A donor in a parabolic dot

The confinement has ω_x = 2, ω_y = 2 and ω_z = 1. In effective atomic units and without spin, H = ½p² + 2x² + 2y² + ½z² − 1/r. Enclose E, the lowest level with L_z = m = 0 and even parity under z → −z, in the 3D continuum.

Bounds, including intermediate ones, are rounded outwards (lower ones down, upper ones up). Gaps and percentages come from the printed numbers.

Expanded, H = H₀ − 1/r with H₀ = ½p² + 2ρ² + ½z², where ρ² = x² + y². Its transverse frequency is 2. Its spectrum in the sector starts at E₀ = 2 + 0.5·1 = 2.5.

Dropping the harmonic terms leaves the Coulomb level n = 1, so E ≥ −1/2. Giving 0.26p² to the attraction puts its level n = 1 at −0.5/0.52. Then H₀ − 0.26p² starts at 2.5·√0.48 ≥ 1.732. Together, E ≥ 0.770. From above, the trial function e^(−λr) with nℓ = 1s has ⟨H⟩ = 0.5λ² − λ + 4.5/λ², and λ = 2 gives E ≤ 1.125.

To prove E ≥ ε, show that H − ε has no negative eigenvalue. For a share t of the kinetic energy, write H − ε = [t(p² + λ²)/2 − 1/r] + W. The bracket is diagonal in the Sturmians, which are Coulomb functions with the common exponent λ and ⟨1/r⟩ = 1. Its entries are tλn − 1, with n = radial nodes + ℓ + 1, so only the first few are negative. If W ≥ 0, then W ≥ WP(PWP)⁻¹PW for any projector P (Aronszajn), and with P on a few Sturmians that leaves a finite matrix. For one function φ, with w = ⟨s, Wφ⟩ on each Sturmian s, the determinant changes sign, so that one negative eigenvalue is lifted, if ⟨φ, Wφ⟩ + Σw²/(tλn − 1) < 0. Sturmians left out of a table have w = 0.

Take t = 0.3594, λ = 2.5 and ε = 0.876. Then H₀ − 0.1797p² starts at 2.5·√0.6406 ≥ 2.0009. That is at least ε + tλ²/2 = 1.999125, so W ≥ 0. For the single Sturmian φ with nℓ = 1s,
  Wφ = [1.6015/r − 4.001 + 2ρ² + ½z²]φ.
The table has each operator's element between s and φ at λ = 1. By scaling, w is their sum with the weights −4.001/2.5 = −1.6004, 2/2.5³ = 0.128 and 0.5/2.5³ = 0.032, plus 1.6015 for s = φ.
s (nℓ) | overlap | ρ² | z² | w | tλn − 1 | w²/(tλn − 1)
1s | 1 | 2 | 1 | 0.2891 | −0.1015 | −0.8234
2s | −√2/2 | −3√2 | −3√2/2 | 0.5207 | 0.797 | 0.3402
3s | 0 | 2√3 | √3 | 0.4988 | 1.6955 | 0.1467
3d | 0 | −√6 | √6 | −0.2352 | 1.6955 | 0.03263
4s | 0 | −1 | −1/2 | −0.1440 | 2.594 | 0.007994
4d | 0 | 1 | −1 | 0.09600 | 2.594 | 0.003553
The last column and ⟨φ, Wφ⟩ = 0.2891 add up to −0.0032 < 0. That lifts the bracket's only negative entry, so E ≥ 0.876.

Now P takes all Sturmians with n ≤ N. The upper bound is Rayleigh–Ritz's in the same shells, with its own λ, and both are checked in interval arithmetic.
N | functions | λ | t | lower | upper | gap/binding | seconds, given λ
1 | 1 | 2.5 | 0.3594 | 0.877 | 1.13 | 0.16 | 0.01
2 | 2 | 3.5 | 0.217 | 0.8830 | 0.964 | 0.050 | 0.01
3 | 4 | 2.7 | 0.3212 | 0.8889 | 0.908 | 0.012 | 0.01
5 | 9 | 3 | 0.2751 | 0.89030 | 0.8917 | 8.7e-4 | 0.02
7 | 16 | 4 | 0.1729 | 0.89042 | 0.890597 | 1.1e-4 | 0.02
10 | 30 | 5 | 0.1167 | 0.8905423 | 0.89054613 | 2.4e-6 | 0.02
14 | 56 | 6 | 0.083 | 0.890545666 | 0.890545678 | 7.5e-9 | 0.02
The binding energy obeys 1.609454322 ≤ E₀ − E ≤ 1.609454334, and relative gaps use its lower end. The earlier lower bounds fall short of the best upper one by 86% (free atom), 7.5% (shared kinetic energy) and 0.90% (one-function projection). For a host like ZnO (mass 0.27, permittivity 8) the energy unit is 115 meV, so this level lies about 185 meV below E₀.

Keeping only the lowest angular momenta, at N = 7 and the same λ, with t searched afresh:
max ℓ | its weight in ψ at N = 14 (uncertified) | lower | upper
0 | 0.9885 | 0.8885 | 0.931
2 | 0.0113 | 0.89042 | 0.8918
4 | 1.8e-4 | 0.89042 | 0.890624

The best Ritz function's moments (uncertified), with the first trial's in brackets, are ⟨1/r⟩ ≈ 1.84 (2.00), ⟨ρ²⟩ ≈ 0.382 (0.500) and ⟨z²⟩ ≈ 0.284 (0.250).

Other levels, bounded the same way:
sector | level | lower | upper | level − E ≥ | ≤
m = 0, odd in z | 1 | 2.6053 | 2.6055 | 1.7147 | 1.7150
m = 1, even in z | 1 | 3.4750 | 3.4752 | 2.5844 | 2.5847
m = 1, odd in z | 1 | 4.7612 | 4.7614 | 3.8706 | 3.8709

Varying a factor on the confining frequencies:
factor | E₀ | binding at least | at most
0.3 | 0.75 | 0.9966 | 0.9967
0.7 | 1.75 | 1.3850 | 1.3851
1 | 2.5 | 1.6094 | 1.6095
1.4 | 3.5 | 1.8630 | 1.8631